Does a stack of four dielectric layers reflect at every angle up to 90°?

An infinite stack of period 1 has thicknesses d = 0.4, 0.2, 0.1 and 0.3 and permittivities ε = 16, 4, 12.5 and 4. Let ν be the period over the vacuum wavelength, and λ = (2πν)². Light that has angle θ in vacuum obeys −(p u′)′ = λ w u, with p = 1 and w = ε − sin²θ for TE waves, or p = 1/ε and w = 1 − sin²θ/ε for TM waves. The first gap runs from ν₁ to ν₂. Is any frequency in it for both polarizations and all θ ≤ 90°?

Bounds are rounded outwards (lower ones down, upper ones up). Percentages come from the printed numbers.

As θ grows w falls, so by min–max every edge rises, and only ν₂ at 0° and ν₁ at 90° matter. At 0° the two polarizations have the same bands, so start there with TE. The edges are the two lowest antiperiodic eigenvalues λⱼ = 1/xⱼ, and by Hadamard's theorem the period's transfer matrix has (2 + tr T)/4 = Π(1 − λxⱼ). A layer with r = d/p, m = wd and φ² = λrm multiplies (u, pu′) by [[cos φ, r sin φ/φ], [−λm sin φ/φ, cos φ]]. The running product T is a power series with exact rational coefficients, shown here cut short and rounded:

through layer | r | m | T₁₁ | T₁₂ | T₂₁ | T₂₂
1 | 0.4 | 6.4 | 1 − 1.28λ + 0.27307λ² | 0.4 − 0.17067λ | −6.4λ + 2.7307λ² | 1 − 1.28λ + 0.27307λ²
2 | 0.2 | 0.8 | 1 − 2.64λ + 0.9568λ² | 0.6 − 0.464λ | −7.2λ + 4.288λ² | 1 − 1.68λ + 0.5216λ²
3 | 0.1 | 1.25 | 1 − 3.4225λ + 1.5663λ² | 0.7 − 0.67158λ | −8.45λ + 8.0640λ² | 1 − 2.4925λ + 1.2229λ²
4 | 0.3 | 1.2 | 1 − 6.1375λ + 4.7590λ² | 1 − 1.5633λ | −9.65λ + 13.764λ² | 1 − 3.5125λ + 2.5332λ²

The full, unrounded product has
(2 + tr T)/4 ≈ 1 − 2.4125 λ + 1.823060 λ² − 0.5442387 λ³ + 0.08602860 λ⁴ − 0.008404398 λ⁵ + …

The xⱼ are the Green's operator's eigenvalues, all positive, and Newton's identities give its traces sₙ = Σ xⱼⁿ:
s₁ = Σr Σm/4 = 1×9.65/4 = 2.4125
s₂ ≈ 2.4125 s₁ − 1.823060 × 2 ≈ 2.174036
s₃ ≈ 2.4125 s₂ − 1.823060 s₁ + 0.5442387 × 3 ≈ 2.479446
s₄ ≈ 2.4125 s₃ − 1.823060 s₂ + 0.5442387 s₁ − 0.08602860 × 4 ≈ 2.987127
s₅ ≈ 2.4125 s₄ − 1.823060 s₃ + 0.5442387 s₂ − 0.08602860 s₁ + 0.008404398 × 5 ≈ 3.703938

Since x₁ ≤ s₁, ν₁ ≥ 0.102 (Lyapunov, Krein). The ratio sₙ/sₙ₋₁ bounds x₁ from below, being a weighted mean of the xⱼ. Likewise the roots of (s₃ − xs₂)(s₅ − xs₄) = (s₄ − xs₃)² are Ritz values, and bound x₁ and x₂ from below. From these s₂ to s₅, x² − 1.86474x + 0.752698 ≈ 0, so x₁ ≥ 1.2738 and x₂ ≥ 0.590. Each leaves less of s₅ for the other: x₁⁵ + x₂⁵ ≤ s₅, with x₂ ≤ x₁, gives x₁ ≤ 1.2944 and x₂ ≤ 0.811. The exact traces confirm all four. Without rounding, in terms of ν = 1/(2π√x), and ending at other traces, against a true gap of about 0.049926 (uncertified, from the roots of 2 + tr T):

last trace | ν₁ | ν₂ | share of the gap proved
1 | ≥ 0.102 | ≥ 0.144 | none
2 | [0.131, 0.168] | ≥ 0.155 | none
3 | [0.136, 0.150] | ≥ 0.159 | 18.0%
4 | [0.1388, 0.1441] | [0.164, 0.335] | 39.9%
5 | [0.1398, 0.1411] | [0.176, 0.208] | 69.9%
6 | [0.14022, 0.14035] | [0.1866, 0.1927] | 92.6%
7 | [0.140268, 0.140280] | [0.1895, 0.1907] | 98.6%
8 | [0.1402725, 0.1402737] | [0.19008, 0.19027] | 99.8%
9 | [0.1402729, 0.1402731] | [0.190178, 0.190211] | 99.96%

For TM at 90°:

through layer | r | m | T₁₁ | T₁₂ | T₂₁ | T₂₂
1 | 6.4 | 0.375 | 1 − 1.2λ + 0.24λ² | 6.4 − 2.56λ | −0.375λ + 0.15λ² | 1 − 1.2λ + 0.24λ²
2 | 0.8 | 0.15 | 1 − 1.56λ + 0.4386λ² | 7.2 − 3.92λ | −0.525λ + 0.3555λ² | 1 − 2.22λ + 0.7158λ²
3 | 1.25 | 0.092 | 1 − 2.2738λ + 0.98580λ² | 8.45 − 7.1330λ | −0.617λ + 0.53097λ² | 1 − 2.9399λ + 1.2173λ²
4 | 1.2 | 0.225 | 1 − 3.1492λ + 1.9663λ² | 9.65 − 11.856λ | −0.842λ + 1.1360λ² | 1 − 4.9762λ + 3.3077λ²

The full, unrounded product has
(2 + tr T)/4 ≈ 1 − 2.031325 λ + 1.31850 λ² − 0.339696 λ³ + 0.0465169 λ⁴ − 0.00394435 λ⁵ + …

s₁ = Σr Σm/4 = 9.65×0.842/4 = 2.031325
s₂ ≈ 2.031325 s₁ − 1.31850 × 2 ≈ 1.48928
s₃ ≈ 2.031325 s₂ − 1.31850 s₁ + 0.339696 × 3 ≈ 1.36600
s₄ ≈ 2.031325 s₃ − 1.31850 s₂ + 0.339696 s₁ − 0.0465169 × 4 ≈ 1.31514
s₅ ≈ 2.031325 s₄ − 1.31850 s₃ + 0.339696 s₂ − 0.0465169 s₁ + 0.00394435 × 5 ≈ 1.30154

From these s₂ to s₅, x² − 1.5312x + 0.52140 ≈ 0, so x₁ ≥ 1.0200 and x₂ ≥ 0.511. Then x₁ ≤ 1.0485 and x₂ ≤ 0.723. The exact traces confirm all four. Without rounding, in terms of ν = 1/(2π√x), and ending at other traces, against a true gap of about 0.04484:

last trace | ν₁ | ν₂ | share of the gap proved
1 | ≥ 0.111 | ≥ 0.157 | none
2 | [0.144, 0.186] | ≥ 0.171 | none
3 | [0.151, 0.167] | ≥ 0.173 | 13.4%
4 | [0.1538, 0.1614] | [0.177, 0.385] | 34.8%
5 | [0.1554, 0.1576] | [0.187, 0.223] | 65.6%
6 | [0.15611, 0.15638] | [0.1972, 0.2041] | 91.0%
7 | [0.156206, 0.156232] | [0.2003, 0.2016] | 98.3%
8 | [0.1562154, 0.1562179] | [0.20095, 0.20113] | 99.8%
9 | [0.1562163, 0.1562166] | [0.201040, 0.201069] | 99.96%

So ν₁ at 90° lies in [0.1562163, 0.1562166] for TM, and nine traces likewise put it in [0.14603, 0.14604] for TE, against [0.190178, 0.190211] for ν₂ at 0°. Hence 0.1562166 < ν < 0.190178 is in the gap throughout, which is 68% of the gap proved at 0°.